Ground-state bootstrap of coupled anharmonic modes

On the whole of ℝ⁴, with ħ = 1, H = ½(p_x² + p_y² + p_z² + p_w²) + V and
  V = 2x² + 0.5x⁴ + 0.5y² + 0.1y⁴ − z² + z⁴ + w⁴ − 0.1x²w² − 0.25xyzw + 2x²y.
Bound the ground energy E₀ on both sides.

Bounds, including derived ones, are rounded outwards (lower ones down, upper ones up). Widths, growth factors and percentages come from the printed numbers, and keep two significant digits.

The ground state is invariant under (z, w) → (−z, −w) and (x, w) → (−x, −w). The partial derivatives of V are
  V_x = 2x³ − 0.2xw² − 0.25yzw + 4xy + 4x
  V_y = −0.25xzw + 0.4y³ + 2x² + y
  V_z = −0.25xyw + 4z³ − 2z
  V_w = −0.2x²w − 0.25xyz + 4w³
Stationarity, ⟨[H, O]⟩ = 0, gives
  O = xp_x: ⟨p_x²⟩ = 2⟨x⁴⟩ − 0.2⟨x²w²⟩ − 0.25⟨xyzw⟩ + 4⟨x²y⟩ + 4⟨x²⟩
  O = yp_y: ⟨p_y²⟩ = −0.25⟨xyzw⟩ + 0.4⟨y⁴⟩ + 2⟨x²y⟩ + ⟨y²⟩
  O = zp_z: ⟨p_z²⟩ = −0.25⟨xyzw⟩ + 4⟨z⁴⟩ − 2⟨z²⟩
  O = wp_w: ⟨p_w²⟩ = −0.2⟨x²w²⟩ − 0.25⟨xyzw⟩ + 4⟨w⁴⟩
  O = p_y: −0.25⟨xzw⟩ + 0.4⟨y³⟩ + 2⟨x²⟩ + ⟨y⟩ = 0
So E₀ = ⟨ε⟩, with ε = 1.5x⁴ − 0.3x²w² − 0.75xyzw + 0.3y⁴ + 3z⁴ + 3w⁴ + 5x²y + 4x² + y² − 2z².

Every state has ⟨O†O⟩ ≥ 0, and the ground state also has ⟨O†[H, O]⟩ ≥ 0, as O cannot lower its energy. For O = ∂_x + W, with a polynomial W, these are ⟨P⟩ ≥ 0 and ⟨N⟩ ≥ 0, where
  P = xV_x + W² − W_x, N = ½V_xx − 2WV_x + 0.5|∇W|², and likewise in the other variables.

From below:
  O = ∂_x + 1.8x + 0.6xy − 0.2zw: P₁ = 2x⁴ + 0.36x²y² − 0.2x²w² − 0.49xyzw + 0.04z²w² + 6.16x²y − 0.72xzw + 7.24x² − 0.6y − 1.8
  O = ∂_y + y + 0.9x² − 0.1y² + 0.1z² + 0.2w²: P₂ = 0.81x⁴ − 0.18x²y² + 0.18x²z² + 0.36x²w² − 0.25xyzw + 0.41y⁴ − 0.02y²z² − 0.04y²w² + 0.01z⁴ + 0.04z²w² + 0.04w⁴ + 3.8x²y − 0.2y³ + 0.2yz² + 0.4yw² + 2y² + 0.2y − 1
  O = ∂_z + 0.7z + 0.3xw − 0.1yz: P₃ = 0.09x²w² − 0.31xyzw + 0.01y²z² + 4z⁴ + 0.42xzw − 0.14yz² − 1.51z² + 0.1y − 0.7
  O = ∂_w + 1.1w + 0.2xz − 0.2yw: P₄ = 0.04x²z² − 0.2x²w² − 0.33xyzw + 0.04y²w² + 4w⁴ + 0.44xzw − 0.44yw² + 1.21w² + 0.2y − 1.1
  ε − 0.5P₁ − 0.5P₂ − 0.5P₃ − 0.5P₄ = 0.095x⁴ − 0.09x²y² − 0.11x²z² − 0.325x²w² − 0.06xyzw + 0.095y⁴ + 0.005y²z² + 0.995z⁴ − 0.04z²w² + 0.98w⁴ + 0.02x²y − 0.07xzw + 0.1y³ − 0.03yz² + 0.02yw² + 0.38x² − 1.245z² − 0.605w² + 0.05y + 2.3
This equals 1.74 + Σ vᵀGv, where the positive pivots of G's Gaussian elimination show that it is a sum of squares:
  v = (w², z², y², x², y, 1), G = [0.98, −0.02, −0.01, −0.1625, −0.008, −0.313; −0.02, 0.995, 0.0025, −0.15, −0.015, −0.6225; −0.01, 0.0025, 0.095, −0.045, 0.05, −0.037; −0.1625, −0.15, −0.045, 0.095, 0.01, 0.19; −0.008, −0.015, 0.05, 0.01, 0.074, 0.025; −0.313, −0.6225, −0.037, 0.19, 0.025, 0.56], pivots ≈ 0.98, 0.99, 0.095, 0.022, 0.0042, 0.023
  v = (yw, xz, w), G = [0.02, −0.03, 0.018; −0.03, 0.19, −0.035; 0.018, −0.035, 0.021], pivots ≈ 0.020, 0.15, 0.0044
Hence E₀ ≥ 1.74.

From above:
  O = ∂_x + 3.5x: N₅ = −14x⁴ + 1.4x²w² + 1.75xyzw − 28x²y − 25x² − 0.1w² + 2y + 8.125
  O = ∂_y + 2.6y: N₆ = 1.3xyzw − 2.08y⁴ − 10.4x²y − 4.6y² + 3.88
  O = ∂_z + 3.3z: N₇ = 1.65xyzw − 26.4z⁴ + 19.2z² + 4.445
  O = ∂_w + 3.1w: N₈ = 1.24x²w² + 1.55xyzw − 24.8w⁴ − 0.1x² + 6w² + 4.805
  −ε − 0.13N₅ − 0.16N₆ − 0.13N₇ − 0.16N₈ − 0.02V_y = 0.32x⁴ − 0.0804x²w² − 0.148xyzw + 0.0328y⁴ + 0.432z⁴ + 0.968w⁴ + 0.304x²y + 0.005xzw − 0.008y³ − 0.774x² − 0.264y² − 0.496z² − 0.947w² − 0.28y − 3.0237
This equals −5.4 + Σ vᵀGv:
  v = (w², z², y², x², y, 1), G = [0.968, 0, −0.033, −0.0402, −0.0311, −0.5151; 0, 0.432, 0, −0.053, 0, −0.248; −0.033, 0, 0.0328, 0, −0.004, −0.175; −0.0402, −0.053, 0, 0.32, 0.152, −0.387; −0.0311, 0, −0.004, 0.152, 0.086, −0.14; −0.5151, −0.248, −0.175, −0.387, −0.14, 2.3763], pivots ≈ 0.97, 0.43, 0.032, 0.31, 0.012, 0.077
  v = (yw, xz, w), G = [0.066, −0.074, 0.0311; −0.074, 0.106, 0.0025; 0.0311, 0.0025, 0.0832], pivots ≈ 0.066, 0.023, 0.0079
Hence E₀ ≤ 5.4.

Give weight 1 to x, y, z and w and weight 2 to each momentum. Both conditions, for all O up to a total weight, and stationarity, for products of two such O, form a semidefinite program in the moments. Its least and greatest ⟨H⟩ bound E₀, and its duals are checked exactly. The width between the bounds is relative to the zero-point energy, E₀ − min V ≈ 2.77.

constraints | free moments | lower | upper | width | seconds
⟨V⟩ with position moments only | 21 | −0.2501 | none | — | 0.06
weight 2, without ⟨O†[H, O]⟩ ≥ 0 | 20 | 1.84 | none | — | 0.07
weight 2 (19 operators) | 30 | 1.84 | 4.96 | 1.1 | 0.1
weight 3 (55 operators) | 110 | 2.512 | 2.67 | 0.057 | 2
weight 4 (140 operators) | 274 | 2.52455 | 2.5286 | 0.0015 | 29

Trial states give E₀ ≤ 2.566 (Hartree product) and E₀ ≤ 2.52466 (15 oscillator states a variable). The bootstrap's upper bound passes the first at weight 4.

With constraints left out at weight 3, each bound's distance from the opposite end of the best interval, [2.52455, 2.52466], grows by the factor in brackets:

restriction | lower | upper
no O above weight 2 mixes variables | 2.441 (×6.6) | 2.96 (×3.0)
no O above weight 2 mixes three variables | 2.510 (×1.2) | 2.67 (×1.0)
⟨O†O⟩ only without momenta | 0.44 (×160) | 3.63 (×7.6)

The same constraints bound other means. The further columns are uncertified.

mean of | certified at weight 3 | a loose optimum at weight 2, without ⟨O†[H, O]⟩ ≥ 0 | Hartree product state
y | [−0.390, −0.358] | −0.38 | −0.33
x² | [0.278, 0.320] | 0.3043 | 0.25
y² | [0.558, 0.635] | 0.61 | 0.51
z² | [0.343, 0.425] | 0.66 | 0.38
w² | [0.276, 0.298] | 0.41 | 0.29
x²y² | [0.20, 0.40] | 0.21 | 0.13
z²w² | [0.095, 0.144] | 0.27 | 0.11
y²w² | [0.154, 0.223] | 0.26 | 0.15
x⁴ | [0.22, 0.36] | 0.1168 | 0.18

The loose optimum has ⟨x⁴⟩/⟨x²⟩² = 1.26, while the true ratio is in [2.1, 4.7]. The covariance of x² and y² is in [−0.01, 0.25], which leaves its sign open. A Gaussian with variances 0.25, 0.4, 0.34 and 0.28, centred at (0, −0.32, 0, 0), gives E₀ ≤ 2.6202, above the best upper bound by 3.4% of the zero-point energy.